Counting the levels of an ion with a frozen exponential core

In the continuum in three dimensions, H = −½∇² + V(r) in atomic units, with V(r) = −2/r − 2(1/r + 3)e^(−6r). For E = −0.03, −0.05 and −0.12, limit the number N(ℓ) of levels below E with angular momentum ℓ, and the total Σ(2ℓ + 1)N(ℓ).

Limits and their constants are rounded outwards to the digits shown (lower ones down, upper ones up), before being turned into whole counts; bounds on q may have an extra margin. The tables' limits and the percentages come from the printed numbers.

In t = ln r, N(ℓ) counts the levels of −d²/dt² − q below −λ², where λ = ℓ + ½ and q = r²(E − V)/0.5. At E = −0.03, q = 4r − 0.06r² + (4r + 12r²)e^(−6r), which peaks at r ≈ 33 and vanishes at 66.7. As q ≤ 66.67 ≤ 8.5², only ℓ ≤ 7 can count (Hardy). Each nodal interval needs its own share of ∫q₊^p dt, where q₊ = max(q, 0) (Bargmann for p = 1, otherwise Glaser–Martin–Grosse–Thirring):
∫q₊ dt ≈ 134.33, times 1/2, gives N ≤ 67.17/λ
∫q₊² dt ≈ 5928.0, times 3/16, gives N ≤ 1112/λ³
∫q₊⁴ dt ≈ 1.8060×10⁷, times 945/8192, gives N ≤ 2084000/λ⁷
∫√q₊ dt ≈ 26.436, times 2/π, gives N ≤ 16.83, as V is monotonic (Calogero–Cohn)
Solvable wells in t, with y ∝ r^b, give both limits. Morse's c + A(2y − y²) has ⌈(√A − √(λ² − c))/|b| − ½⌉ levels. A negative count means none. Interval arithmetic proves:
(a) Aimed at ℓ = 0, y = r/33 allows q ≥ 66(2y − y²), so N ≥ ⌈7.624 − λ⌉.
(b) Aimed at ℓ = 5, y = r/33 allows q ≤ 3.85 + 63(2y − y²), so N ≤ ⌈7.438 − √(λ² − 3.85)⌉ for λ² > 3.85.
(c) Aimed at ℓ = 0, y = (r/31)^(3/4) allows q ≤ 68(2y − y²), so N ≤ ⌈10.495 − 4λ/3⌉.
The table has the three integral limits that depend on λ, which are to be rounded down, and the lettered ones, which are to be rounded up. Then come the range that all the limits prove, Calogero and Cohn's included, and the true N from a validated node count.
ℓ | p=1 | p=2 | p=4 | (a) | (b) | (c) | proved | N
0 | 134.4 | 8900 | 267000000 | 7.12 | none | 9.83 | 8–10 | 8
1 | 44.8 | 330 | 122000 | 6.12 | none | 8.50 | 7–9 | 7
2 | 26.9 | 71.2 | 3420 | 5.12 | 5.89 | 7.17 | 6 | 6
3 | 19.2 | 25.94 | 324 | 4.12 | 4.54 | 5.83 | 5 | 5
4 | 14.93 | 12.3 | 55.8 | 3.12 | 3.39 | 4.50 | 4 | 4
5 | 12.3 | 6.69 | 13.7 | 2.12 | 2.30 | 3.17 | 3 | 3
6 | 10.4 | 4.05 | 4.26 | 1.12 | 1.25 | 1.83 | 2 | 2
7 | 8.96 | 2.64 | 1.57 | 0.12 | 0.20 | 0.50 | 1 | 1
The total, 204, is bracketed by 8 + 21 + 30 + 35 + 36 + 33 + 26 + 15 = 204 and 10 + 27 + 30 + 35 + 36 + 33 + 26 + 15 = 212. For ℓ ≤ 7, Bargmann alone allows 1037, and all the integrals 497. Numerically, as λ rises from ½, N drops at λ ≈ 0.82, 1.68, 2.67, 3.66, 4.66, 5.66, 6.66 and 7.66. These have Σλ ≈ 33.47 and Σλ³ ≈ 1101, which are 50% and 99% of their Lieb–Thirring limits, 67.17 and 1112.

At E = −0.05, q = 4r − 0.1r² + (4r + 12r²)e^(−6r), which peaks at r ≈ 20 and vanishes at 40.0. As q ≤ 40.01 ≤ 6.5², only ℓ ≤ 5 can count. The integrals are about 81.000, 2135.4, 2340600 and 20.654, so N ≤ 40.51/λ, 400.4/λ³, 270100/λ⁷ and 13.15.
(a) Aimed at ℓ = 0, y = r/20 allows q ≥ 40(2y − y²), so N ≥ ⌈5.824 − λ⌉.
(b) Aimed at ℓ = 4, y = r/20 allows q ≤ 1.01 + 39(2y − y²), so N ≤ ⌈5.745 − √(λ² − 1.01)⌉ for λ² > 1.01.
(c) Aimed at ℓ = 0, y = r/25 allows q ≤ 0.24 + 60(2y − y²), so N ≤ ⌈7.246 − √(λ² − 0.24)⌉.
ℓ | p=1 | p=2 | p=4 | (a) | (b) | (c) | proved | N
0 | 81.1 | 3210 | 34600000 | 5.32 | none | 7.15 | 6–8 | 6
1 | 27.1 | 119 | 15900 | 4.32 | 4.64 | 5.83 | 5 | 5
2 | 16.3 | 25.7 | 443 | 3.32 | 3.46 | 4.80 | 4 | 4
3 | 11.6 | 9.34 | 41.99 | 2.32 | 2.40 | 3.79 | 3 | 3
4 | 9.01 | 4.40 | 7.23 | 1.32 | 1.36 | 2.78 | 2 | 2
5 | 7.37 | 2.41 | 1.78 | 0.32 | 0.34 | 1.77 | 1 | 1
The total, 91, is bracketed by 6 + 15 + 20 + 21 + 18 + 11 = 91 and 8 + 15 + 20 + 21 + 18 + 11 = 93.

At E = −0.12, q = 4r − 0.24r² + (4r + 12r²)e^(−6r), which peaks at r ≈ 8.3 and vanishes at 16.7. As q ≤ 16.67 ≤ 4.5², only ℓ ≤ 3 can count. The integrals are about 34.333, 372.37, 70561 and 13.612, so N ≤ 17.17/λ, 69.82/λ³, 8140/λ⁷ and 8.67.
(a) Aimed at ℓ = 2, y = r/8.3 allows q ≥ −0.35 + 17(2y − y²), so N ≥ ⌈3.623 − √(λ² + 0.35)⌉.
(b) Aimed at ℓ = 0, y = r/7.7 allows q ≥ 15(2y − y²), so N ≥ ⌈3.372 − λ⌉.
(c) Aimed at ℓ = 2, y = r/8.3 allows q ≤ 0.68 + 16(2y − y²), so N ≤ ⌈3.500 − √(λ² − 0.68)⌉ for λ² > 0.68.
(d) Aimed at ℓ = 0, y = (r/7.7)^(3/4) allows q ≤ 17(2y − y²), so N ≤ ⌈4.998 − 4λ/3⌉.
ℓ | p=1 | p=2 | p=4 | (a) | (b) | (c) | (d) | proved | N
0 | 34.4 | 559 | 1050000 | 2.84 | 2.87 | none | 4.34 | 3–5 | 4
1 | 11.5 | 20.7 | 477 | 2.01 | 1.87 | 2.25 | 2.998 | 3 | 3
2 | 6.87 | 4.47 | 13.4 | 1.05 | 0.87 | 1.14 | 1.67 | 2 | 2
3 | 4.91 | 1.63 | 1.27 | 0.07 | −0.13 | 0.10 | 0.34 | 1 | 1
The total, 30, is bracketed by 3 + 9 + 10 + 7 = 29 and 5 + 9 + 10 + 7 = 31.

Where the rounded working above lands on a short decimal, the bound is taken one unit further out, to allow for the digits not shown.